Cutting a 10-site piece of the triangular lattice into fragments: lower bounds in the extended Hubbard model

The sites, with one orbital each, lie on a triangular grid:

 1   2   3
   4   5   6   7
         8   9  10

The 17 nearest-neighbour bonds are 1–2–3, 4–5–6–7, 8–9–10, 1–4, 2–4, 2–5, 3–5, 3–6, 5–8, 6–8, 6–9, 7–9 and 7–10. The Hamiltonian is H = −t Σ hᵢⱼ + U Σ nᵢ↑nᵢ↓ + V Σ (nᵢ − 1)(nⱼ − 1), where hᵢⱼ = Σσ (c†ᵢσ cⱼσ + h.c.) hops along a bond. Here t = −1, U = 8 and V = 1.5 on the bonds, so energies are in units of |t|.

We bound E₀, the lowest energy of this finite lattice model with 10 electrons, using interacting pieces of at most six sites.

Bounds are rounded outwards (lower ones down, upper ones up). Gaps and percentages come from the printed numbers.

From above, the best determinant found, which breaks spin symmetry with |n↑ − n↓| up to 0.92, gives −3.765 and a Lanczos vector of spin 0 over 63,504 determinants gives E₀ ≤ −4.654, with a hopping energy of −8.29. For a lower bound, put xᵢ = nᵢ − 1 and qᵢ = xᵢ²/2. Since Σxᵢ = 0, the on-site terms equal 8Σqᵢ, and any multiple μΣxᵢ can be subtracted. If H is cut into pieces, E₀ is at least the sum of their lowest eigenvalues, each taken over all electron numbers N and spins S (Anderson's bound).

Start with the bonds. Each term is shared equally among those of the 17 pieces that contain it. Here μ = 0. Like pieces share a row.

piece | how many | N, S | energy ≥
h₁₂ + 4q₁ + 2q₂ + (3/2)x₁x₂ | 2 | 2, 0 | −1.3861
h₁₄ + 4q₁ + (8/3)q₄ + (3/2)x₁x₄ | 2 | 2, 0 | −1.2834
h₂₃ + 2q₂ + (8/3)q₃ + (3/2)x₂x₃ | 4 | 2, 0 | −1.6263
h₂₅ + 2q₂ + 1.6q₅ + 1.5x₂x₅ | 2 | 2, 0 | −1.8557
h₃₅ + (8/3)q₃ + 1.6q₅ + 1.5x₃x₅ | 6 | 2, 0 | −1.7083
h₅₆ + 1.6(q₅ + q₆) + 1.5x₅x₆ | 1 | 2, 0 | −1.9507

So E₀ ≥ −2×1.3861 − 2×1.2834 − 4×1.6263 − 2×1.8557 − 6×1.7083 − 1.9507 = −27.7561. The pieces' ground states disagree: ⟨q₂⟩ is 0.162 in {1, 2} but 0.231 in {2, 5} (the symmetry-averaged trial state has 0.059). Moving a little of a term to the piece where it contributes the higher energy raises the sum.

The next table tunes the shares, then adds a free-electron piece that spans the whole graph (its minimum is −Σ|one-electron levels|), and then lets overlapping pieces trade terms Sᵢ·Sⱼ, xᵢxⱼ and longer hops that cancel in the sum. Each entry has its own tuned μ. A piece that lies inside a larger one is dropped.

pieces | how many | sites in each | equal | tuned | free piece | trades | gap/hopping energy | seconds
bonds | 17 | 2 | −27.76 | −27.52 | −13.40 | −13.40 | 106% | 0.7
stars (a site and its neighbours) | 4 | 5–6 | −6.58 | −5.36 | −5.36 | −5.30 | 7.8% | 5.1
connected triples | 30 | 3 | −14.55 | −9.41 | −9.22 | −9.11 | 54% | 4.0
triangles | 8 | 3 | −11.82 | −9.70 | −9.36 | −9.35 | 57% | 0.7
connected sets of four | 49 | 4 | −13.56 | −6.65 | −6.65 | −6.49 | 22% | 23
fused triangles (joined in pairs where they share a bond) | 7 | 4 | −8.10 | −7.03 | −7.03 | −6.88 | 27% | 0.7

For the stars, the three steps remove 63%, 0% and 3% of the equal shares' gap.

Here is a whole certificate on the stars, with the shares from the column “trades” rounded. Here μ = −0.1. One piece is left with no terms. Copies are images under the symmetry (1↔10, 2↔9, 3↔8, 4↔7, 5↔6). A piece's slack is its mean in the symmetry-averaged trial state less its bound.

piece | copies | N, S | energy ≥ | slack
h₁₂ + h₁₄ + 0.52h₂₃ + 0.84h₂₄ + 0.62h₂₅ + 0.01h₃₄ + 0.25h₃₅ + 0.77h₄₅ + 8q₁ + 6.5q₂ + 0.71q₃ + 7.19q₄ + 0.5q₅ + 0.1(x₁ + x₅) + 0.04x₃ + 0.19x₄ + 1.5(x₁x₂ + x₁x₄) + 0.13x₂x₃ + 1.3x₂x₄ − 0.16x₂x₅ − 0.71x₃x₄ − 0.65x₃x₅ − 0.33x₄x₅ − 0.08S₂·S₃ + 0.12S₂·S₄ − 0.13S₂·S₅ − 0.02S₃·S₄ − 0.05S₃·S₅ − 0.15S₄·S₅ | 2 | 3, 1/2 | −1.469 | 0.115
0.48h₂₃ + 0.16h₂₄ + 0.38h₂₅ − 0.01h₃₄ + 0.56(h₃₅ + h₃₆) + 0.23h₄₅ + 0.5h₅₆ + 0.44h₅₈ + 0.19h₆₈ + 1.5q₂ + 6.77q₃ + 0.81q₄ + 6.63q₅ + 0.87q₆ + 0.52q₈ + 0.1x₂ + 0.11x₃ − 0.09x₄ − 0.05(x₅ + x₈) + 0.05x₆ + 1.37x₂x₃ + 0.2x₂x₄ + 1.66x₂x₅ + 0.71x₃x₄ + 2.62x₃x₅ + 0.74x₃x₆ + 1.83x₄x₅ + 0.75x₅x₆ + 0.76x₅x₈ − 0.47x₆x₈ + 0.08S₂·S₃ − 0.12S₂·S₄ + 0.13S₂·S₅ + 0.02(S₃·S₄ + S₅·S₈) + 0.15(S₃·S₅ + S₄·S₅) − 0.02S₃·S₆ − 0.1S₆·S₈ | 2 | 4, 0 | −1.189 | 0.216

So E₀ ≥ −2×1.469 − 2×1.189 = −5.316. The slacks of all copies add up to 0.662, which is this certificate's gap, and 65% of that lies in the piece on {2, 3, 4, 5, 6, 8} and its image. The best entry in the table of all the cuts gives −5.30 ≤ E₀ ≤ −4.654.